A one-dimensional complex A₂B with contact forces

The real line holds two bosons A of mass 4 and charge −1 and one particle B of mass 1 and charge 6. H = Σpᵢ²/2mᵢ + Σgᵢⱼδ(xᵢ − xⱼ) over three pairs (ħ = 1), with the charges' products g(AA) = 1 and g(AB) = −6. Is A₂B stable, and where is the bottom E of its spectrum?

Decimal bounds, including those on the margin of stability, are rounded outwards (lower ones down, upper ones up). Percentages come from the printed bounds.

A pair of reduced mass μ has the cusp exp(−κ|x|), with κ = −μg: κ(AA) = −1 × 2 = −2 and κ(AB) = 6 × 4/5 = 24/5. So AB is bound at −½ × 24/5 × 6 = −72/5.

Hall–Post: the internal kinetic energy is the sum of the pairs' relative ones with weights (mᵢ + mⱼ)/9, and each weight divides that pair's energy. Dropping the AA repulsion leaves E ≥ −2 × (72/5)/(5/9) = −1296/25 = −51.8400.

Barta: E is at least the least Hψ/ψ of any positive ψ. The product ψ of the three cusps cancels every δ, and decays in each gap at the rate a = Σκ of the pairs spanning it. With vᵢ = −∂ᵢ ln ψ/mᵢ, the two orderings up to reflection have
ordering | a | v | Hψ/ψ = −Σ½mv² | probability
AAB | 14/5, 48/5 | −7/10, −17/10, 48/5 | −49/50 − 289/50 − 1152/25 = −1321/25 | 7/19
ABA | 14/5, 14/5 | −7/10, 0, 7/10 | −49/50 − 49/50 = −49/25 | 12/19
The least value, in AAB, proves E ≥ −1321/25 = −52.8400. The probabilities go as 1/Πa, halved for ABA with no separate mirror image, and averaging gives E ≤ −1967/95 ≤ −20.7052.

The v need not be a gradient. Squaring ∂ᵢ + mᵢvᵢ proves E ≥ −max Σ½mv² whenever the separation speeds of two neighbours, before and after their exchange, add up to at least −2g: −2 for AA and 12 for AB. The optimum rounds to this, with v reversed and negated in mirror images.
ordering | v | Σ½mv²
AAB | −0.45, −1.45, 7.64 | 33.7948
ABA | −2.91, 0, 2.91 | 33.8724
In AAB, for instance, AA has 2 × (−1) = −2 and AB has 9.09 + 2.91 = 12 with ABA. Hence E ≥ −33.8724.

For an upper bound, let the rate in a gap depend freely on the two groups that it separates: a = 6.2 for A–AB and 8.4 for B–A₂.
ordering | probability | v | Σ½mv² | contacts Σga
AAB | 0.5962 | −1.55, −0.55, 8.4 | 40.69 | 6.2 − 50.4 = −44.2
ABA | 0.4038 | −1.55, 0, 1.55 | 9.610 | −37.2 − 37.2 = −74.4
The unrounded entries give E ≤ −28.2576, and sums of 3, 8 and 24 such functions, with identical particles told apart and then symmetrized, give −29.2631, −29.5631 and −29.6059 (0.76 s).

Against E ≤ −29.6059, relative gaps are 75% for Hall–Post, 78% for Barta and 14% for the unrounded v, whose bound is −33.8140 (6 ms). Dropping the AA repulsion lowers that to −36.000. Uncertified, the optimum's multipliers (and the trial state) give probability 0.753 (0.639) to AAB and 0.247 (0.361) to ABA, while ⟨δ⟩ is 1.37 (3.25) for AA and 5.75 (5.21) for AB.

Thresholds are −72/5 for A + AB and 0 for B + A₂. So A₂B is stable, by at least 15.2059 and at most 19.4140, against A + AB.